25 free fermions in a polyomino of 15 squares

· · A B C D
· · · E F ·
G H I J · ·
K L M · · ·
N O · · · ·

A to O are unit squares. Spinless fermions fill the lowest 25 levels λₙ of the continuum −∇² in their union, which has hard walls. Bound each level and the total energy. Which particle numbers close a shell?

Bounds, including those on the gaps between levels, are rounded outwards (lower ones down, upper ones up). Gaps and percentages come from the printed bounds.

With area 15, the Li–Yau bound on the sum is 2π×25²/15 ≥ 261.7. Cutting the region into rectangles, and freeing each side that isn't entirely wall, lowers every level. A rectangle's levels are π² times the sum of (half-waves/length)² along x and y:

piece | size | hard on | levels/π²
ABCD | 4×1 | left, right, top | (1/4)² + (1/2)² = 5/16; (1/2)² + (1/2)² = 1/2; (3/4)² + (1/2)² = 13/16; 1 + (1/2)² = 5/4; (5/4)² + (1/2)² = 29/16; too high: (1/4)² + (3/2)² = 37/16
EF | 2×1 | left, right | (1/2)² + 0 = 1/4; 1 + 0 = 1; (1/2)² + 1 = 5/4; 1 + 1 = 2; (3/2)² + 0 = 9/4; too high: (3/2)² + 1 = 13/4
GHKLNO | 2×3 | left, bottom, top | (1/4)² + (1/3)² = 25/144; (1/4)² + (2/3)² = 73/144; (3/4)² + (1/3)² = 97/144; (3/4)² + (2/3)² = 145/144; (1/4)² + 1 = 17/16; (3/4)² + 1 = 25/16; (5/4)² + (1/3)² = 241/144; (1/4)² + (4/3)² = 265/144; (5/4)² + (2/3)² = 289/144; too high: (3/4)² + (4/3)² = 337/144
IM | 1×2 | bottom, top | 0 + (1/2)² = 1/4; 0 + 1 = 1; 1 + (1/2)² = 5/4; 1 + 1 = 2; 0 + (3/2)² = 9/4; too high: 1 + (3/2)² = 13/4
J | 1×1 | right, bottom | (1/2)² + (1/2)² = 1/2; too high: (1/2)² + (3/2)² = 5/2

Hard partitions raise every level:

piece | size | levels/π²
A, D, J | 1×1 | 1 + 1 = 2; too high: 1 + 2² = 5
BCEF | 2×2 | (1/2)² + (1/2)² = 1/2; (1/2)² + 1 = 5/4; 1 + (1/2)² = 5/4; 1 + 1 = 2; (1/2)² + (3/2)² = 5/2; (3/2)² + (1/2)² = 5/2; 1 + (3/2)² = 13/4; (3/2)² + 1 = 13/4; too high: (1/2)² + 2² = 17/4
GHKLNO | 2×3 | (1/2)² + (1/3)² = 13/36; (1/2)² + (2/3)² = 25/36; 1 + (1/3)² = 10/9; (1/2)² + 1 = 5/4; 1 + (2/3)² = 13/9; 1 + 1 = 2; (1/2)² + (4/3)² = 73/36; (3/2)² + (1/3)² = 85/36; (3/2)² + (2/3)² = 97/36; 1 + (4/3)² = 25/9; (1/2)² + (5/3)² = 109/36; (3/2)² + 1 = 13/4; too high: 1 + (5/3)² = 34/9
IM | 1×2 | 1 + (1/2)² = 5/4; 1 + 1 = 2; 1 + (3/2)² = 13/4; too high: 2² + (1/2)² = 17/4

Crouzeix–Raviart levels μₙ on triangles of diameter at most h give 1/λₙ ≤ 1/μₙ + (0.1893h)² (Liu). This proves λ₃₁ ≥ 35.2, which lets the Lehmann–Goerisch method turn 30 piecewise polynomial Ritz functions into lower bounds. Level by level, there are four lower bounds and two upper ones:

n | ≥ cut | ≥ enclosing 6×5 box | ≥ Liu | ≥ Lehmann | ≤ Ritz | ≤ partitioned
1 | 1.71 | 0.66 | 2.69 | 2.70163 | 2.70164 | 3.57
2 | 2.46 | 1.49 | 4.27 | 4.30272 | 4.30274 | 4.94
3 | 2.46 | 1.85 | 5.38 | 5.40610 | 5.40611 | 6.86
4 | 3.08 | 2.67 | 6.99 | 7.03021 | 7.03023 | 10.97
5 | 4.93 | 2.86 | 8.64 | 8.73622 | 8.73626 | 12.34
6 | 4.93 | 3.82 | 9.58 | 9.67151 | 9.67155 | 12.34
7 | 5.00 | 4.04 | 10.19 | 10.27152 | 10.27155 | 12.34
8 | 6.64 | 4.64 | 11.37 | 11.43742 | 11.43744 | 12.34
9 | 8.01 | 4.78 | 11.97 | 12.05251 | 12.05253 | 14.26
10 | 9.86 | 5.96 | 13.15 | 13.23499 | 13.23501 | 19.74
11 | 9.86 | 6.02 | 14.02 | 14.11720 | 14.11723 | 19.74
12 | 9.93 | 6.59 | 14.73 | 14.82716 | 14.82719 | 19.74
13 | 10.48 | 7.24 | 15.42 | 15.51817 | 15.51818 | 19.74
14 | 12.33 | 7.41 | 18.04 | 18.19738 | 18.19742 | 19.74
15 | 12.33 | 7.93 | 19.36 | 19.54556 | 19.54560 | 19.74
16 | 12.33 | 8.43 | 19.47 | 19.64456 | 19.64459 | 20.02
17 | 15.42 | 8.78 | 19.60 | 19.73920 | 19.73921 | 23.31
18 | 16.51 | 10.14 | 21.79 | 22.02117 | 22.02124 | 24.68
19 | 17.88 | 10.26 | 22.14 | 22.40997 | 22.41010 | 24.68
20 | 18.16 | 10.40 | 23.23 | 23.50617 | 23.50628 | 26.60
21 | 19.73 | 10.70 | 24.38 | 24.63290 | 24.63308 | 27.42
22 | 19.73 | 10.96 | 26.45 | 26.76154 | 26.76177 | 29.89
23 | 19.80 | 11.44 | 27.04 | 27.37985 | 27.38019 | 32.08
24 | 22.20 | 12.33 | 27.92 | 28.28399 | 28.28443 | 32.08
25 | 22.20 | 13.17 | 28.57 | 28.89820 | 28.89882 | 32.08

Below, bracketing sums the cut and partitioned columns, and the finer Liu row and the last row sum theirs. The other rows are separate runs. Rows with a polynomial degree use Lehmann–Goerisch and Ritz, on meshes that are plain or graded towards the re-entrant corners. Liu's totals are compared with the last upper bound.

method | size | total ≥ | total ≤ | gap/upper | time
bracketing | 5 and 6 pieces | 287 | 482 | 40% | –
Liu, h = 0.35 | 672 edges | 360.6 | – | 12% | 90 ms
Liu, h = 0.088 | 11328 edges | 406.3 | – | 0.98% | 2.3 s
degree 2 | 193 functions | no bound, as Ritz value 30 is 36.74 | 428.6 | – | 20 ms
degree 3 | 469 functions | 405.6 | 411.6 | 1.5% | 90 ms
degree 3, graded | 1081 functions | 408.8 | 410.9 | 0.51% | 0.2 s
degree 5, graded | 4861 functions | 410.3278 | 410.3304 | 0.00063% | 0.9 s

With λ₂₆ ≥ 28.99483, the lower bounds' mean spacing is 1.05. The widest proved gaps follow 13 particles (at least 2.67, or 2.5 spacings), 17 particles (at least 2.28, or 2.2 spacings) and 21 particles (at least 2.12, or 2.0 spacings). Even the narrowest, after 16 particles, is at least 0.094, so all 25 levels are simple.